Sturmian bounds for H₆⁵⁺ as a piece of the face-centred cubic lattice

Nuclei 1–6, each of charge 1, are fixed at (0,0,0), (0,1,1), (1,0,1), (1,1,0), (1,2,1) and (2,1,1), in units of 2/√2. An electron in ℝ³, at distances r₁, …, r₆ from them, has H = −½Δ − 1/r₁ − … − 1/r₆ in atomic units. We enclose its ground energy E.

Bounds are rounded outwards (lower ones down, upper ones up), and the ratios Mv/v up for E's lower bound and down for its upper one. Gaps and percentages of −E come from the printed bounds.

The point group Cs makes the sites within {2,3} and {5,6} equivalent. The table gives the distances Rᵢⱼ, the potential of the other charges Zⱼ, and ⟨H⟩ (rounded up) in each nucleus's own 1s orbital. Distances, overlaps and matrices are shown rounded, but used unrounded.
site | to 1 | to 2 | to 3 | to 4 | to 5 | to 6 | Σ Zⱼ/Rᵢⱼ | 1s energy
1 | 0 | 2 | 2 | 2 | 3.46 | 3.46 | 2.08 | −2.49
2 | 2 | 0 | 2 | 2 | 2 | 2.83 | 2.35 | −2.73
4 | 2 | 2 | 2 | 0 | 2 | 2 | 2.50 | −2.86
5 | 3.46 | 2 | 2.83 | 2 | 0 | 2 | 2.14 | −2.55
Site 4 gives E ≤ −2.86, and merging all 6 units of charge gives E ≥ −18.

In the inner product of −½Δ + k²/2, k/rᵢ = Σₙ Pᵢₙ/n, where Pᵢₙ projects on the n² Sturmians of shell n about site i (hydrogen orbitals, all with exponent k). So H ≥ −k²/2 exactly when K = Σ ZᵢPᵢₙ/n is at most k (Birman–Schwinger). Past shell N, replacing 1/n by 1/(N+1) raises K and gives a lower bound on E, while replacing it by 0 gives an upper bound. As Σₙ Pᵢₙ = 1, either leaves a finite matrix.

For N = 1, K ≤ 3 + ½Σ ZᵢPᵢ₁, and that sum's nonzero eigenvalues are those of Mᵢⱼ = S(Rᵢⱼ)Zⱼ, with the overlap S(R) = (1+kR)e^(−kR). For a positive v, the top one lies between the least and greatest (Mv)ᵢ/vᵢ (Collatz–Wielandt). At k = 3.6, S(2) = 0.0061 and the rest are under 0.0005. With v = 1 the greatest ratio is 1.031. So K ≤ 3 + 1.031/2 ≤ 3.6, and E ≥ −6.48.
For the upper bound, K ≥ Σ ZᵢPᵢ₁. At k = 1.62, S(2) = 0.166, S(2.83) = 0.057 and S(3.46) = 0.024. Here are M, with its columns summed over equivalent sites, and a v:
M | 1 | 2,3 | 4 | 5,6 | v | Mv/v
1 | 1 | 0.332 | 0.166 | 0.048 | 3 | 1.712
2 | 0.166 | 1.166 | 0.166 | 0.223 | 4 | 1.624
4 | 0.166 | 0.332 | 1 | 0.332 | 4 | 1.705
5 | 0.024 | 0.223 | 0.166 | 1.166 | 3 | 1.709
So K reaches 1.624 ≥ 1.62, and E ≤ −1.3122.

More shells, with k tuned, give these bounds in interval arithmetic. Only functions invariant under Cs are needed, as the ground state is positive.
N | functions | tail 6/(N+1) | lower | upper | gap/(−E) | time
1 | 4 | 3 | −6.18 | −1.35 | 147% | 20 ms
2 | 18 | 2 | −3.86 | −2.16 | 52% | 10 ms
3 | 48 | 3/2 | −3.40 | −2.84 | 17% | 20 ms
4 | 100 | 6/5 | −3.33 | −3.18 | 4.6% | 30 ms
6 | 294 | 6/7 | −3.304 | −3.277 | 0.82% | 70 ms
8 | 648 | 2/3 | −3.298 | −3.285 | 0.40% | 0.3 s
11 | 1584 | 1/2 | −3.2955 | −3.2907 | 0.15% | 2.3 s
From N = 6 to 11 the gap falls like N^−2.8. The upper bound passes site 4's −2.86 by N = 4. An uncertified Ritz calculation in 294 Gaussians gives −3.2937.

A cut only misprices the weight beyond it. Here, uncertified, are the N = 11 trial state's weights ⟨Pᵢₙ⟩ in percent, the Gaussians' ⟨1/rᵢ⟩ = −∂E/∂Zᵢ, and the same derivative of the N = 2 lower bound.
site | n=1 | 2 | 3 | 4 | 5 | n>5 | ⟨1/rᵢ⟩ | at N=2
1 | 5.8 | 17.5 | 33.7 | 29.4 | 9.3 | 4.3 | 0.550 | 0.966
2 | 15.5 | 29.6 | 34.5 | 16.4 | 1.5 | 2.5 | 0.720 | 1.10
4 | 24.9 | 36.0 | 28.8 | 7.9 | 0.4 | 2.0 | 0.849 | 1.22
5 | 6.8 | 18.7 | 33.7 | 28.4 | 8.6 | 3.8 | 0.567 | 0.956
So ⟨−½Δ⟩ ≈ −3.294 + 0.550 + 2×0.720 + 0.849 + 2×0.567 ≈ 0.68. Cutting only some sites from 8 shells to 2 drops the lower bound from −3.298 to −3.486 for {5,6} (5.7% of −E), −3.386 for {2,3} (2.7%), −3.385 for {1} (2.6%) and −3.320 for {4} (0.67%).

Changing the charge of {2,3}, at N = 8:
charge | E
0.25 | [−2.371, −2.359]
0.5 | [−2.652, −2.641]
0.75 | [−2.958, −2.947]
1 | [−3.298, −3.285]
1.25 | [−3.684, −3.665]
1.5 | [−4.126, −4.092]
E is concave in it, with slope −2⟨1/r₂⟩. So the chords from 1 to 0.75 and 1.25 prove 0.65 ≤ ⟨1/r₂⟩ ≤ 0.798.